Band bottom of a tetragonal array of quantum dots with space group P4₃22

A particle in the infinite continuum has H = −∇²/(4π²) + V. The cell is spanned by perpendicular vectors of lengths 1, 1 and 1.5. With centres in fractional coordinates, V = −1 in cubes of side 0.38 (parallel to the axes) centred at (1/4, 0.3, 3/8), (1/4, 0.7, 1/8), (0.3, 1/4, 7/8), (0.3, 3/4, 5/8), (0.7, 1/4, 1/8), (0.7, 3/4, 3/8), (3/4, 0.3, 5/8) and (3/4, 0.7, 7/8); and V = 0 elsewhere. Bound its least energy E₀.

Bounds are rounded outwards (lower ones down, upper ones up), and each term in a sum's upper bound is rounded up. Percentage widths come from the printed numbers.

The cubes fill f = 8×0.38³/1.5 ≈ 0.292651 of the cell. So ⟨V⟩ ≈ −0.292651, its variance is σ² ≈ 0.20701, and −1 ≤ E₀ ≤ −0.2926. Wave vectors are listed in the reciprocal basis, so exp(2πi G·r) is periodic for integers G = (h, j, l), and |G|² = h² + j² + (4/9)l². The ground state is periodic, and every wave but the constant has kinetic energy t = |G|² ≥ 4/9. Temple's bound fails, since 4/9 − 1 doesn't exceed ⟨V⟩. Capping all those t at 4/9 lowers H to 4/9 + V minus 4/9 times the projector on the constant. So E is a lower bound if 4/9 + V − E is positive, with harmonic mean at least 4/9. At E = −0.7331 that mean is 1/(0.292651/(4/9 − 0.2669) + 0.707349/(4/9 + 0.7331)) ≈ 0.44464.

The Fourier coefficients are V(G) = V f F S, where F is the product of sin x/x at x = π × side × each Cartesian component of G, and S is the mean of exp(−2πi G·r) over the centres. Let w sum |V(G)|² over a set of equivalent G, so that by Parseval the w total σ². Among the first shells, it vanishes for (0, 0, 1), (0, 0, 2), (1, 1, 0) and (1, 0, 2). Off the constant, H ≥ t − 1, so by the Schur complement any E below −5/9 with Σ w/(t − 1 − E) ≤ ⟨V⟩ − E is a lower bound. Try E = −0.5556, with F and w calculated from unrounded values:

G | count | t | F | S | w | w/(t − 0.4444) ≤
(1, 0, 0) | 4 | 1 | 0.779 | −0.155 | 0.00496 | 0.00893
(1, 0, 1) | 8 | 13/9 | 0.699 | −0.017 | 0.0001003 | 0.00011
(1, 1, 1) | 8 | 22/9 | 0.545 | 0.109 + 0.109i | 0.00485 | 0.00243
(1, 1, 2) | 8 | 34/9 | 0.381 | −0.951i | 0.08996 | 0.02699

The remaining 0.10714, or 52% of σ², has t ≥ 4 and adds at most 0.03014. The total, 0.06860, is under ⟨V⟩ − E ≥ 0.26294, so E₀ ≥ −0.5556, which beats −0.7331.

Now keep all waves below t = Λ, and write [g] for a function's matrix in them. Schur's bound subtracts ([V²] − [V]²)/(Λ − 1 − E) from [V]. Capping the kinetic energy at Λ replaces [V] by [1/(Λ + V − E)]⁻¹ − Λ + E, since a positive g is at least [1/g]⁻¹. Either way, E is a lower bound if t plus that matrix has no eigenvalue below E.

waves | Λ | Ritz (upper) | Schur | capped | width/(⟨V⟩ − E₀) | time
1 | 4/9 | −0.29 | −0.90 | −0.74 | 1043% | 5 ms
17 | 2 | −0.29 | −0.45 | −0.42 | 301% | 4 ms
45 | 4 | −0.324 | −0.362 | −0.357 | 76% | 10 ms
145 | 76/9 | −0.3336 | −0.3441 | −0.3436 | 23% | 65 ms
375 | 16 | −0.3340 | −0.3391 | −0.3390 | 12% | 0.6 s
1009 | 265/9 | −0.3358 | −0.3375 | −0.3374 | 3.7% | 9.2 s

So −0.3374 ≤ E₀ ≤ −0.3358. The table's percentages take ⟨V⟩ − E₀ as 0.043149. From 145 waves on, the width falls about as Λ^−1.5. The Ritz state has kinetic energy 0.046, and 38% of its weight in the cubes, which fill 29%.

Second-order perturbation theory has Σw/t ≈ 0.00496 + 0.00007 + 0.00198 + 0.02381, plus at most 0.02679. Its energy, in [−0.3503, −0.3234], isn't placed on either side of E₀ by these bounds.

At other strengths:

V scaled by | ⟨V⟩ | capped, one wave | E₀ from 375 waves
−1 | 0.2927 | 0.0964 | [0.2535, 0.2575]
0.25 | −0.0732 | −0.1077 | [−0.07590, −0.07561]
1 | −0.2927 | −0.7331 | [−0.3390, −0.3340]
4 | −1.1706 | −3.6964 | [−1.985, −1.909]